Sharing out the kinetic energy in He₄H₃¹⁰⁺ as a piece of the square lattice

Nuclei 1–7, of charges 1, 2, 2, 1, 2, 2, 1, are fixed in the xy plane at (0,0), (1,0), (1,1), (2,1), (3,0), (3,1) and (4,0), in units of 0.5. An electron in ℝ³, at distances r₁, …, r₇ from them, has H = −½Δ − 1/r₁ − 2/r₂ − 2/r₃ − 1/r₄ − 2/r₅ − 2/r₆ − 1/r₇ in atomic units. How well do fragments of fewer than 7 nuclei bound its ground energy E from below?

Bounds are rounded outwards (lower ones down, upper ones up). Gaps, and the percentages of them closed, come from the printed bounds.

The point group C₂v makes the sites within {1,7}, {2,5} and {3,6} equivalent. The distances are
site | to 1 | to 2 | to 3 | to 4 | to 5 | to 6 | to 7
1 | 0 | 0.5 | 0.707 | 1.12 | 1.5 | 1.58 | 2
2 | 0.5 | 0 | 0.5 | 0.707 | 1 | 1.12 | 1.5
3 | 0.707 | 0.5 | 0 | 0.5 | 1.12 | 1 | 1.58
4 | 1.12 | 0.707 | 0.5 | 0 | 0.707 | 0.5 | 1.12

If H is an average of Hamiltonians with charges on fewer sites, E is at least the average of their ground energies, since H's ground state is a trial state for each of these fragments. If each fragment's weight is shared among its images under C₂v, it's enough to match the total charges 2 on {1,7}, 4 on {2,5}, 4 on {3,6} and 1 on {4}. Single atoms do best with charge 11 each and the weights 2/11, 4/11, 4/11 and 1/11, which gives E ≥ −60.5. For more sites, a search with linear programs picks weights, and charges in steps of 0.5. Beyond pairs it skips some sets of sites, favouring the most spread out. Pairs are certified in spheroidal coordinates, larger fragments by Birman–Schwinger.

With nearest-neighbour pairs:
−½Δ − 6/r₁ − 5/r₂ (sites 0.5 apart) ≥ −29.30, weight 1/3
−½Δ − 5/r₂ − 6/r₃ (sites 0.5 apart) ≥ −29.30, weight 7/15
−½Δ − 6/r₃ − 5/r₄ (sites 0.5 apart) ≥ −29.30, weight 1/5
The charges add up: (1/3)(6) = 2 on {1,7}; (1/3)(5) + (7/15)(5) = 4 on {2,5}; (7/15)(6) + (1/5)(6) = 4 on {3,6}; (1/5)(5) = 1 on {4}. So E ≥ −(1/3)(29.30) − (7/15)(29.30) − (1/5)(29.30) ≥ −29.30.

With all pairs:
−½Δ − 5.5/r₁ − 5.5/r₄ (sites 1.12 apart) ≥ −20.37, weight 2/11
−½Δ − 5.5/r₁ − 5.5/r₅ (sites 1.5 apart) ≥ −18.86, weight 1/11
−½Δ − 5.5/r₁ − 5.5/r₆ (sites 1.58 apart) ≥ −18.65, weight 1/11
−½Δ − 5.5/r₂ − 5.5/r₆ (sites 1.12 apart) ≥ −20.37, weight 7/11
The charges add up: (2/11)(5.5) + (1/11)(5.5) + (1/11)(5.5) = 2 on {1,7}; (1/11)(5.5) + (7/11)(5.5) = 4 on {2,5}; (1/11)(5.5) + (7/11)(5.5) = 4 on {3,6}; (2/11)(5.5) = 1 on {4}. So E ≥ −(2/11)(20.37) − (1/11)(18.86) − (1/11)(18.65) − (7/11)(20.37) ≥ −20.08.

With triples:
−½Δ − 3/r₁ − 3/r₃ − 4/r₅ (sites 0.707, 1.5, 1.12 apart) ≥ −13.32, weight 13/55
−½Δ − 4/r₁ − 3/r₄ − 3.5/r₅ (sites 1.12, 1.5, 0.707 apart) ≥ −14.27, weight 2/55
−½Δ − 4.5/r₁ − 3.5/r₄ − 4/r₅ ≥ −17.30, weight 14/55
−½Δ − 3/r₂ − 3.5/r₃ − 4.5/r₅ (sites 0.5, 1, 1.12 apart) ≥ −17.54, weight 7/110
−½Δ − 3.5/r₂ − 3/r₃ − 4.5/r₆ (sites 0.5, 1.12, 1 apart) ≥ −17.54, weight 9/22
The charges add up: (13/55)(3) + (2/55)(4) + (14/55)(4.5) = 2 on {1,7}; (13/55)(4) + (2/55)(3.5) + (14/55)(4) + (7/110)(7.5) + (9/22)(3.5) = 4 on {2,5}; (13/55)(3) + (7/110)(3.5) + (9/22)(7.5) = 4 on {3,6}; (2/55)(3) + (14/55)(3.5) = 1 on {4}. So E ≥ −(13/55)(13.32) − (2/55)(14.27) − (14/55)(17.30) − (7/110)(17.54) − (9/22)(17.54) ≥ −16.37.

With quadruples:
−½Δ − 3.5/r₁ − 2/r₃ − 2.5/r₄ − 3.5/r₅ (sites 0.707, 1.12, 1.5, 0.5, 1.12, 0.707 apart) ≥ −15.80, weight 2/5
−½Δ − 3.5/r₁ − 3/r₃ − 2.5/r₅ − 3/r₆ (sites 0.707, 1.5, 1.58, 1.12, 1, 0.5 apart) ≥ −15.85, weight 6/35
−½Δ − 2.5/r₂ − 2.5/r₃ − 2.5/r₅ − 2.5/r₆ (sites 0.5, 1, 1.12, 1.12, 1, 0.5 apart) ≥ −14.11, weight 2/5
−½Δ − 3/r₂ − 3/r₃ − 3/r₅ − 3/r₆ ≥ −17.94, weight 1/35
The charges add up: (2/5)(3.5) + (6/35)(3.5) = 2 on {1,7}; (2/5)(3.5) + (6/35)(2.5) + (2/5)(5) + (1/35)(6) = 4 on {2,5}; (2/5)(2) + (6/35)(6) + (2/5)(5) + (1/35)(6) = 4 on {3,6}; (2/5)(2.5) = 1 on {4}. So E ≥ −(2/5)(15.80) − (6/35)(15.85) − (2/5)(14.11) − (1/35)(17.94) ≥ −15.20.

All 7 nuclei together, with 12 Sturmian shells each, give −14.643 ≤ E ≤ −14.625 in 2.2 s. Gaps are measured from −14.625.
fragments | site sets tried | lower | gap/(−E) | previous gap closed | added time
atoms | 4 | −60.5 | 314% | – | –
nearest-neighbour pairs | 3 | −29.30 | 100% | 68% | 0.6 s
all pairs | 12 | −20.08 | 37% | 63% | 0.6 s
triples | 12 | −16.37 | 12% | 68% | 33 s
quadruples | 10 | −15.20 | 3.9% | 67% | 20 s

By weight, the chosen pairs are 1.20 apart, against 0.975 over all 21 pairs. Searching again without one pair and its equivalents takes −20.08 to −20.56 for {2,6}, −20.50 for {1,4}, −20.15 for {1,6} and −20.13 for {1,5}. The pair bound lets each fragment choose its own state, with these uncertified moments:
state | ⟨−½Δ⟩ | ⟨1/r⟩ at 1,7 | ⟨1/r⟩ at 2,5 | ⟨1/r⟩ at 3,6 | ⟨1/r⟩ at 4
{1,4}, charges 5.5, 5.5 | 14.0 | 3.12 | – | – | 3.12
{1,5}, charges 5.5, 5.5 | 14.8 | 3.06 | 3.06 | – | –
{1,6}, charges 5.5, 5.5 | 14.9 | 3.05 | – | 3.05 | –
{2,6}, charges 5.5, 5.5 | 14.0 | – | 3.12 | 3.12 | –
all 7 | 4.1 | 1.07 | 1.77 | 1.84 | 2.15
On average they pay 14.2 of kinetic energy for 34.3 of attraction, where the real state pays 4.1 for 18.7.